Blume–Capel model on the centred rectangular lattice, with J₁, J₃ and D

The infinite centred rectangular lattice consists of the integer points (x, y) with x + y even, with metric R² = x² + 2y². Each site has a spin S = 0 or ±1, and H = Σ J SᵢSⱼ + Σ D Sᵢ², counting each pair once, with couplings labelled by symmetry class.

class | R² | example | pairs per site
1 | 3 | (0,0) to (1,1) | 2
3 | 8 | (0,0) to (0,2) | 1

Bound the ground-state energy per site, E₀, for (J₁, J₃, D) = (−4, 4, 5), (2, 2, 3), (−3, 1, 1) and (3, 1, 1).

With spatial averages Q = ⟨S²⟩ and C = ⟨SᵢSⱼ⟩, the energy per site is E = 2J₁C₁ + J₃C₃ + DQ. An inequality that holds in every state of a small cluster can be averaged over all the cluster's symmetry images. That makes it a linear constraint on these moments in any configuration, periodic or not. Below, a, b, c, … are the values on a cluster's sites, in order, and brackets give the classes of their pairs. Each step adds a constraint that the last optimum violates, and minimizes E again. The steps were picked from a wider search, with the final certificate known.

For (−4, 4, 5), E = 5Q − 8C₁ + 4C₃. Term by term, E ≥ −12 at the moments (Q, C₁, C₃) = (0, 1, −1).
On the pair a (0,0), b (1,1) [in class 1], the integer N = a−b has ⟨N⟩ = 0 and ⟨N²⟩ = 2Q − 2C₁, so N(N−1) ≥ 0 gives L₁ = Q − C₁ ≥ 0. It was −1 at the last optimum; now linear programming gives E ≥ −7 at (1, 1, −1).
On the triangle a (0,0), b (1,1), c (0,2) [ab, bc in class 1; ac in 3], (2b−a−c)(2b−a−c−1) ≥ 0 gives L₂ = 3Q − 4C₁ + C₃ ≥ 0. It was −2; now E ≥ −3 at (1, 1/2, −1).
On the sites of L₂, a² + c² − ab + 2ac − bc ≥ 0 in all 3³ states, so L₃ = Q − C₁ + C₃ ≥ 0. It was −1/2; now E ≥ −5/3 at (1, 2/3, −1/3).
On the sites of L₂, a² + 2b² + c² − 3ab + 2ac − 3bc ≥ 0 in all 3³ states, so L₄ = 2Q − 3C₁ + C₃ ≥ 0. It was −1/3; now E ≥ −1 at (1, 1/2, −1/2).
On the sites of L₂, −ab + ac − bc ≥ −1 in all 3³ states, so L₅ = 1 − 2C₁ + C₃ ≥ 0. It was −1/2; now E ≥ −2/3 at (2/3, 1/3, −1/3).
The certificate is E + 2/3 = (5/3)L₃ + (5/3)L₄ + (2/3)L₅, in which no term is negative. From above, a search of periodic cells suggests S = −1 where y ≡ 0, 1 mod 6; S = +1 for 3, 4; otherwise S = 0 (6-site cell). Per cell SᵢSⱼ sums to 4 over 12 and −2 over 6 pairs, which matches the optimum, so E₀ = −2/3.
Relative to the ordering energy (a uniformly random configuration’s energy minus this one’s), 10/3 + 2/3 = 4, the gap went 283%, 158%, 58%, 25%, 8.3%, 0, and dropping one constraint reopens it to 21% (L₃), 8.3% (L₄) or 8.3% (L₅). For general couplings the multipliers are (4J₁ + 4J₃ + D)/3 on L₃, (D − 2J₁ − 2J₃)/3 on L₄ and (J₃ − 2J₁ − 2D)/3 on L₅. Varying J₃ alone, the proof holds for 11/4 ≤ J₃ ≤ 13/2. Below 11/4 the structure is beaten by S = +1 everywhere, with moments (1, 1, 1).

For (2, 2, 3), E = 3Q + 4C₁ + 2C₃. With L₁ to L₅, E ≥ −6 at (0, −1, −1).
On the sites of L₁, a² + b² + 2ab ≥ 0 in all 3² states, so L₆ = Q + C₁ ≥ 0. It was −1; now E ≥ −3 at (1, −1, −1).
On the sites of L₂, a² + 2b² + c² + 3ab + 2ac + 3bc ≥ 0 in all 3³ states, so L₇ = 2Q + 3C₁ + C₃ ≥ 0. It was −2; now E ≥ −2/5 at (4/5, −1/5, −1).
On the sites of L₂, a² + c² + ab + 2ac + bc ≥ 0 in all 3³ states, so L₈ = Q + C₁ + C₃ ≥ 0. It was −2/5; now E ≥ 0 at (0, 0, 0).
The certificate is E = L₇ + L₈. Take S = −1 where y ≡ 0 mod 3; S = +1 for 2; otherwise S = 0 (3-site cell). Per cell SᵢSⱼ sums to −2 over 6 and −1 over 3 pairs, and the moments are (2/3, −1/3, −1/3), so E₀ = 0.
Relative to the ordering energy, 2, the gap went 300%, 150%, 20%, 0, and dropping one constraint reopens it to 50% (L₇) or 20% (L₈). The simpler choice of S = −1 where x ≡ 0 mod 2; otherwise S = +1 (2-site cell) has moments (1, −1, 1), so the certificate's nonzero term is L₈ = 1, and it lies 1 above the lower bound.

For (−3, 1, 1), E = Q − 6C₁ + C₃. With L₁ to L₈, E ≥ −4 at (1, 1, 1).
The certificate is E + 4 = L₁ + L₅ + 3(1 − C₁). Take S = +1 everywhere. Per cell SᵢSⱼ sums to 2 over 2 and 1 over 1 pairs, which matches the optimum, so E₀ = −4.
As C₃ = 1 + L₅ − 2(1 − C₁), and C₃ ≤ 1 always, any configuration within ε of E₀ has 1 − (2/3)ε ≤ C₃ ≤ 1.

For (3, 1, 1), E = Q + 6C₁ + C₃. With L₁ to L₈, E ≥ −4 at (1, −1, 1).
The certificate is E + 4 = L₇ + (1 − Q) + 3(1 + C₁). Take S = −1 where x ≡ 0 mod 2; otherwise S = +1 (2-site cell). Per cell SᵢSⱼ sums to −4 over 4 and 2 over 2 pairs, which matches the optimum, so E₀ = −4.
Relative to the ordering energy, 2/3 + 4 = 14/3, dropping one constraint reopens the gap to 21% (L₇). For general couplings the multipliers are J₃ on L₇, 2J₃ − D on (1 − Q) and 2J₁ − 3J₃ on (1 + C₁). Varying J₃ alone, the proof holds for 1/2 ≤ J₃ ≤ 2.

The searches whose results were kept took 0.03 s, with candidate clusters and inequalities already listed.